Local energies of the transverse-field Ising chain

Each site n ∈ ℤ has a spin ½, with Pauli matrices Xₙ, Yₙ, Zₙ, and

H = Σₙ [−ZₙZₙ₊₁ − 2 Xₙ].

Bound the ground-state energy per site, e, by Barta's inequality with Jastrow functions.

Bounds are rounded outwards (lower ones down, upper ones and ⟨H⟩ up). Gaps come from the printed bounds.

No off-diagonal element in the z basis is positive. The ground state is then nonnegative, so for any ψ > 0, e is an average of the local energy Hψ/ψ per site over configurations, and at least its minimum.

For ψ = 1 the local energy is −3 on the repeated pattern ↑, −1 on ↑↓, −5/3 on ↑↑↓ and −2 on ↑↑↑↓, and a search of all patterns finds nothing lower than −3.

For ψ = Πₙ u^((1/2) ZₙZₙ₊₁), lowering Zₙ multiplies ψ by u^(−Zₙ₋₁ − Zₙ₊₁) (with the values before the move).

pattern | local energy | at u = 5/4
↑ | −1 − 2u⁻² | −2.2800
↑↓ | 1 − 2u² | −2.1250
↑↑↓ | −1 − (2/3)u² | −2.0417
↑↑↑↓ | −1 − 0.5(u⁻² + u²) | −2.1013

Each piece of the local energy depends on at most three consecutive spins, so a configuration is a path through overlapping words, and the lowest is a cycle. The table shows a few, including the lowest from a search of them all, the pattern ↑, so e ≥ −2.28. In units of 1/200, the pieces that depend on a word's last spin and on none later add up to −456 on ↑↑↑, −200 on ↑↑↓, −425 on ↑↓↑, −600 on ↑↓↓, −600 on ↓↑↑, −425 on ↓↑↓, −200 on ↓↓↑, −456 on ↓↓↓. With V equal to 0 on ↑↑, −144 on ↑↓, −144 on ↓↑, 0 on ↓↓, adding V(word without its first spin) − V(word without its last) brings each to −456 or more.

A matrix-product state of bond dimension 8 gives e ≤ −2.12708. Each row below optimizes one factor for every product of z components of its type and of even degree. The factors printed above were simplified, so a row of the same type can do better. A gap is the distance to −2.12708 as a fraction of |e| ≈ 2.12708.

products | factors | e ≥ | gap | some lowest patterns | ⟨H⟩ in ψ | time
pairs, distance ≤ 1 | 1 | −2.237 | 5.2% | ↑, ↑↓ | −2.1246 | 0.01 s
pairs, distance ≤ 2 | 2 | −2.155 | 1.3% | ↑, ↑↓↓, ↑↑↓↓ | −2.12677 | 0.01 s
pairs, distance ≤ 3 | 3 | −2.139 | 0.56% | ↑, ↑↑↑↓, ↑↑↓↓ | −2.12698 | 0.02 s
pairs, distance ≤ 4 | 4 | −2.1349 | 0.37% | ↑, ↑↑↑↑↓, ↑↑↑↓↓ | −2.12700 | 0.03 s
pairs, distance ≤ 5 | 5 | −2.1331 | 0.28% | ↑↑↓, ↑↑↑↓, ↑↑↑↑↓ | −2.12706 | 0.05 s
pairs, distance ≤ 6 | 6 | −2.1324 | 0.25% | ↑↑↑↓, ↑↑↑↑↓, ↑↑↑↑↑↓ | not computed | 0.08 s
degree ≤ 4, distance ≤ 5 | 15 | −2.1283 | 0.057% | ↑, ↑↑↓, ↑↑↑↑↑↓ | −2.12708 | 0.1 s
degree ≤ 4, distance ≤ 6 | 26 | −2.12759 | 0.024% | ↑, ↑↑↓↓, ↑↑↑↑↑↑↓ | not computed | 0.7 s

So local energies and that state give −2.12759 ≤ e ≤ −2.12708. The lower bound comes from the optimized factors of the row “degree ≤ 4, distance ≤ 6”, by a separate certificate that is not printed. For comparison, locally translation-invariant density matrices on six spins give e ≥ −2.1283 (0.1 s), a gap of 0.00122, which is 2.4 times wider than the 0.00051 of local energies.